Vibrational levels v = 0 to 4 of ²³Na¹²⁰Sn

The ⁴Σ⁻ state of ²³Na¹²⁰Sn, not rotating and with electron spin ignored, is modelled in cm⁻¹ on the whole line by

H = −0.7558 d²/dx² + V, V = 11760y² + 800y⁴ + 200y⁵ + 1400y⁶, y = 1 − e⁻ˣ < 1.

Here x = 0.93(r − 2.908) for a bond length r in Å, and the reduced mass 19.291 u gives the kinetic coefficient K = 0.7558. V was fitted to CCSD(T)/def2-TZVPP energies from 2.58 to 3.50 Å (rms error 0.2 cm⁻¹ about its unrounded minimum) and made to keep a single well outside that range; the rounded numbers define H.

Enclose the eigenvalues E₀ < … < E₄. Could a single Morse curve have these 5 levels? All claims are about this model, not about experiment.

Bounds, including derived ones and any figure marked "at least", are rounded outwards (lower ones down, upper ones up). Unless stated otherwise, widths and differences come from the printed numbers.

A lower bound on E₄ from a trial function needs one on E₅ first. The Morse curve M = 11800y² − 1 lies under V, since V − M ≈ 1 − 40y² + 800y⁴ + 200y⁵ + 1400y⁶ is never negative for y ≤ 1 (Sturm's theorem). Its levels, 188.875(v + ½) − 0.7558(v + ½)² − 1, are lower bounds by the min–max principle: E₀ ≥ 93.2, E₁ ≥ 280.6, E₂ ≥ 466.4, E₃ ≥ 650.8, E₄ ≥ 833.6 and E₅ ≥ 1014.9.

As trial functions take φ_v = exp(−(124.57 − v)x − 125.07e⁻ˣ) L_v^(249.14 − 2v)(250.14e⁻ˣ), with L a Laguerre polynomial. They are the eigenfunctions of a Morse curve close to 11823y², and their mean energies ε and variances σ² are rational. Kato's inequalities, ε − σ²/(β − ε) ≤ E_v ≤ ε + σ²/(ε − α) for E_(v−1) ≤ α < ε < β ≤ E_(v+1), pass each level's best bound so far to its neighbour. Going down, the first step is 834.937035 − 0.59008/(1014.9 − 834.937035) for E₄. Going up from E₀ ≤ 94.12822, the first step is 281.333052 + 0.1026/187.204832 for E₁.

v | ε | σ² | lower | upper
0 | 94.128212 | 0.06212 | 94.12788 | 94.12822
1 | 281.333052 | 0.1026 | 281.33250 | 281.33361
2 | 467.195879 | 0.1715 | 467.19494 | 467.19681
3 | 651.727150 | 0.26855 | 651.72568 | 651.72861
4 | 834.937035 | 0.59008 | 834.93375 | 834.94026

Lehmann's method uses all functions at once: if (H − λ)(H − 1014.9) is negative on a j-dimensional space, at least j levels lie between λ and 1014.9, and as at most 5 lie below that, E_(5−j) > λ. Take exp(−(120.57 + k)x − 125.07e⁻ˣ) for k = 0, …, N − 1, which span φ₀ to φ₄ at N = 5. With Ritz values from above, the widths, in parts per million of the fundamental (187.2 cm⁻¹), are as follows. The first row is the table above, and the others are taken before rounding. Only the first row's time includes optimizing the exponents.

functions | E₀ | E₁ | E₂ | E₃ | E₄ | time
one each | 1.8 | 5.9 | 10 | 16 | 35 | 600 ms
N = 5 | 0.0066 | 0.14 | 0.85 | 2.9 | 16 | 6 ms
N = 9 | <0.001 | <0.001 | <0.001 | 0.0041 | 0.53 | 10 ms
N = 13 | <0.001 | <0.001 | <0.001 | <0.001 | <0.001 | 10 ms

Combining the same 5 functions divides the width by 270 for E₀, and by 2.2 for E₄. To these digits no ε falls below its level, though only that of φ₀ is an upper bound in general. The best of these enclosures for ²³Na¹²⁰Sn, rounded outwards, are:

v | E_v | E_v − 2E_(v−1) + E_(v−2)
0 | [94.12805, 94.12806] | –
1 | [281.33281, 281.33282] | –
2 | [467.19583, 467.19584] | [−1.34176, −1.34172]
3 | [651.72707, 651.72708] | [−1.33180, −1.33176]
4 | [834.93612, 834.93613] | [−1.32221, −1.32217]

A Morse spectrum has equal second differences, so these levels are not one. Extrapolating it from the lowest three gives 6E₂ − 8E₁ + 3E₀ for v = 4. That lies in [834.89657, 834.89674], and is too low by at least 0.039 cm⁻¹.

Gaps and ratios use the printed bounds unless stated. Intermediate decimals and uncertified values are each rounded from full precision.